The saturation field of the spin-1 XXZ J₁–J₂ chain

Each site n ∈ ℤ has a spin Sₙ of length 1 (ħ = 1), and

H = H₀ − h Sᶻ_total, with H₀ = Σₙ [SˣₙSˣₙ₊₁ + SʸₙSʸₙ₊₁ + 2 (SᶻₙSᶻₙ₊₁ + SᶻₙSᶻₙ₊₂) + SˣₙSˣₙ₊₂ + SʸₙSʸₙ₊₂].

Bracket h_sat, the least h at which the polarized state is a ground state.

Upper bounds are rounded up, after adding a tiny safety margin.

The polarized state has ⟨H₀⟩ = 4 per site. A magnon (one spin lowered by a step) of momentum k costs h + T(k), with T(k) = −8 + 2 cos k + 2 cos 2k.

With u = cos k, h + T = h + 4u² + 2u − 10. This is h − 4 at k = 0 and h − 8 at k = π. Over all k, the largest root in h occurs at cos k = −1/4. Below it a magnon lowers the energy, so h_sat ≥ h₁ = 10.25, where h + T = 4(u + 0.25)².

For each spin let ν = s − Sᶻ and β = S⁺/√(2s). Then, summing the quadratic form over sites, H = const + β†(h + T)β + V, with

V = Σₙ [2 (νₙνₙ₊₁ + νₙνₙ₊₂) + (h − 8) νₙ(νₙ − 1)/2].

At h = 10.25, with |A|² = A†A, β†(h + T)β = Σₙ [(1/8) |2S⁺ₙ + S⁺ₙ₊₁ + 2S⁺ₙ₊₂|²]. Every part is nonnegative at h₁, so h_sat = h₁ exactly.

For comparison, H is the sum of the translates of

K = (1/2) (Sˣ₁Sˣ₂ + Sʸ₁Sʸ₂ + Sˣ₂Sˣ₃ + Sʸ₂Sʸ₃) + Sᶻ₁Sᶻ₂ + Sᶻ₂Sᶻ₃ + Sˣ₁Sˣ₃ + Sʸ₁Sʸ₃ + 2 Sᶻ₁Sᶻ₃ − h[(1/3) (Sᶻ₁ + Sᶻ₂ + Sᶻ₃)],

whose polarized state lies below all its states with 1, 2, 3 and 4 magnons beyond h ≈ 12.00000, 10.104, 6.744 and 5.052 respectively (no larger number needs more than the highest of these), so h_sat ≤ 12.00001. Adding to K the best terms that cancel between translates gives 10.25001.

With coupling g on SᶻₙSᶻₙ₊₁ + SᶻₙSᶻₙ₊₂, the cluster S₁…S₅ confirms each h₁ as h_sat to 0.00001:

g | h₁ | reached at
0.5 | 4.25 | cos k = −1/4
1 | 6.25 | cos k = −1/4
3 | 14.25 | cos k = −1/4
4 | 18.25 | cos k = −1/4
6 | 26.25 | cos k = −1/4